Confining the equilibrium size of ¹Σ⁺ in two electrons on three charges 5/4 (line with spacings R and 2R)

Two electrons move in the continuum around fixed point charges: X(1), X(2) and X(3) lie on a line in that order, with spacings R and 2R. In atomic units Ĥ = h₁ + h₂ + 1/r₁₂ + C/R, with h = −∇²/2 − (5/4)/r_X(1) − (5/4)/r_X(2) − (5/4)/r_X(3). Here C/R is the centres' exact repulsion, so C is (25/16)/1 + (25/16)/2 + (25/16)/3 ≈ 2.865. The point group is C∞v, of whose rotations about the z axis only multiples of 45° are used to sort the states. E(R) is the lowest level in ¹Σ⁺ (totally symmetric). Where is its minimum, with the shape held fixed?

Bounds are rounded outwards (lower ones down, upper ones up), C is rounded down in the bound for small R, and each chord's constant term comes from its rounded slope. Gaps and percentages come from the printed numbers, and the gaps are rounded up.

At each size, h is replaced by certified lower bounds on its levels, and 1/r₁₂ by the smaller (Q r₁₂ Q)⁻¹ on a set Q of orbital pairs. That is Bazley's lower bound on E, and it also gives a ρ below the next level. A normalized ψ of K correlated Gaussians gives the upper bound λ, with residual r = (Ĥ − λ)ψ. For a shift c that makes Ĥ + c positive, (Ĥ − E)(Ĥ − ρ)/(Ĥ + c) ≥ 0. This weighted form of Temple's inequality puts E within the gap μ(ρ + c)/(ρ − λ) of λ, for a certified μ ≥ ⟨r|(Ĥ + c)⁻¹|r⟩, rounded up far enough to cover the rounding of λ. An uncertified scan with a small basis locates the well and guides the choice of sizes. At R = 1.45, where ρ = −1.371 and c = 4.925:

K | λ | weighted gap
8 | −1.573 | 0.0442·3.554/0.202 ≤ 0.778
16 | −1.593 | 0.0183·3.554/0.222 ≤ 0.293
32 | −1.6000 | 0.00408·3.554/0.2290 ≤ 0.0634
64 | −1.60144 | 0.000547·3.554/0.23044 ≤ 0.00844
128 | −1.601634 | 5.00×10⁻⁵·3.554/0.230634 ≤ 0.000771
256 | −1.6016501 | 4.13×10⁻⁶·3.554/0.2306501 ≤ 0.0000637

The well's lowest upper bound is U = −1.6016501, at R = 1.45. Other sizes, each with its own c, can do with fewer Gaussians where they lie well above that:

R | Bazley | ρ | K | λ | weighted gap | best lower bound L | seconds
0.6 | −0.9794 | 0.125 | 8 | −0.905 | 0.0583·6.151/1.030 ≤ 0.349 | −0.9794 | 5.2
1.08 | −1.5888 | −1.125 | 64 | −1.55230 | 0.000425·3.923/0.42730 ≤ 0.00391 | −1.55621 | 8.4
1.31 | −1.6302 | −1.306 | 128 | −1.596634 | 4.43×10⁻⁵·3.608/0.290634 ≤ 0.000550 | −1.597184 | 13
1.398 | −1.6345 | −1.348 | 256 | −1.6010443 | 5.01×10⁻⁶·3.503/0.2530443 ≤ 0.0000694 | −1.6011137 | 34
1.427 | −1.6341 | −1.362 | 256 | −1.6015388 | 4.74×10⁻⁶·3.531/0.2395388 ≤ 0.0000699 | −1.6016087 | 30
1.45 | −1.6341 | −1.371 | 256 | −1.6016501 | 4.13×10⁻⁶·3.554/0.2306501 ≤ 0.0000637 | −1.6017138 | 29
1.473 | −1.6332 | −1.378 | 256 | −1.6015350 | 5.07×10⁻⁶·3.578/0.2235350 ≤ 0.0000812 | −1.6016162 | 34
1.5 | −1.6286 | −1.386 | 256 | −1.6011378 | 4.57×10⁻⁶·3.605/0.2151378 ≤ 0.0000766 | −1.6012144 | 37
1.59 | −1.6240 | −1.411 | 256 | −1.5981007 | 5.17×10⁻⁶·3.488/0.1871007 ≤ 0.0000964 | −1.5981971 | 36
1.85 | −1.6040 | −1.460 | 128 | −1.58023 | 5.39×10⁻⁵·3.492/0.12023 ≤ 0.00157 | −1.58180 | 11
2.5 | −1.5411 | −1.492 | 128 | −1.52624 | 6.34×10⁻⁵·3.463/0.03424 ≤ 0.00642 | −1.53266 | 13
3.45 | −1.4980 | −1.492 | 16 | −1.487 | no bound | −1.4980 | 4.9
3.7 | −1.4940 | −1.488 | 256 | −1.4888 | 3.01×10⁻⁶·3.638/0.0008 ≤ 0.0137 | −1.4940 | 40
3.8 | −1.4934 | −1.491 | 8 | −1.480 | no bound | −1.4934 | 5.9
4 | −1.4975 | −1.489 | 16 | −1.4879 | no bound | −1.4975 | 6.4
6 | −1.5178 | −1.496 | 32 | −1.491 | no bound | −1.5178 | 15

Scaling lengths by R turns R²Ĥ into a kinetic energy plus R times a fixed potential, so R²E is concave and lies above its chords. Between sizes a and b, R²(E − U) is therefore at least its own chord less |U|(R − a)(b − R). Give each size with L > U the reach w = R√((L − U)/|U|), rounded down. By Cauchy–Schwarz, E stays above U between two sizes whose reaches add up to more than the step between them:

R | L − U | w | w + next w, against the step
0.6 | 0.6222501 | 0.373 | 0.554 > 0.48
1.08 | 0.0454401 | 0.181 | 0.2501 > 0.23
1.31 | 0.0044661 | 0.0691 | 0.0946 > 0.088
1.398 | 0.0005364 | 0.0255 | 0.03275 > 0.029
1.427 | 0.0000414 | 0.00725 | —
1.45 | −0.0000637 | no reach | —
1.473 | 0.0000339 | 0.00677 | 0.03147 > 0.027
1.5 | 0.0004357 | 0.0247 | 0.0985 > 0.09
1.59 | 0.0034530 | 0.0738 | 0.2788 > 0.26
1.85 | 0.0198501 | 0.205 | 0.723 > 0.65
2.5 | 0.0689901 | 0.518 | 1.395 > 0.95
3.45 | 0.1036501 | 0.877 | 1.836 > 0.25
3.7 | 0.1076501 | 0.959 | 1.946 > 0.1
3.8 | 0.1082501 | 0.987 | 2.007 > 0.2
4 | 0.1041501 | 1.02 | 2.39 > 2
6 | 0.0838501 | 1.37 | —

For small R, uniting the centres and dropping the electrons' repulsion (1s², charge 15/4) gives E ≥ −14.0625 + 2.8645/R, which is at least 0.26 up to R = 0.2. Its reach there is 0.215, and 0.588 > 0.4 joins it to R = 0.6. Over R ≤ 6, then, E is lowest between R = 1.427 and 1.473 (±1.6%), which proves a local minimum. The chords there, rounded down to R²E ≥ 3.3276786 − 4.6174358R and 3.4076700 − 4.6726023R, keep E above −1.601771 and −1.601770, so that minimum is in [−1.601771, −1.6016501]. Reaching R = 3.8 from there costs at least 0.1082501. The minimum is between 0.0391501 and 0.039271 below separated centres with one 1s electron on a charge 5/4 and one 1s electron on another charge 5/4 (−25/32 − 25/32 = −1.5625), a depth known to ±0.15%. Other ways of breaking up, or of changing shape, may lie lower. Bazley's bounds alone first exceed U at R = 1.08 and 2.5, going outwards.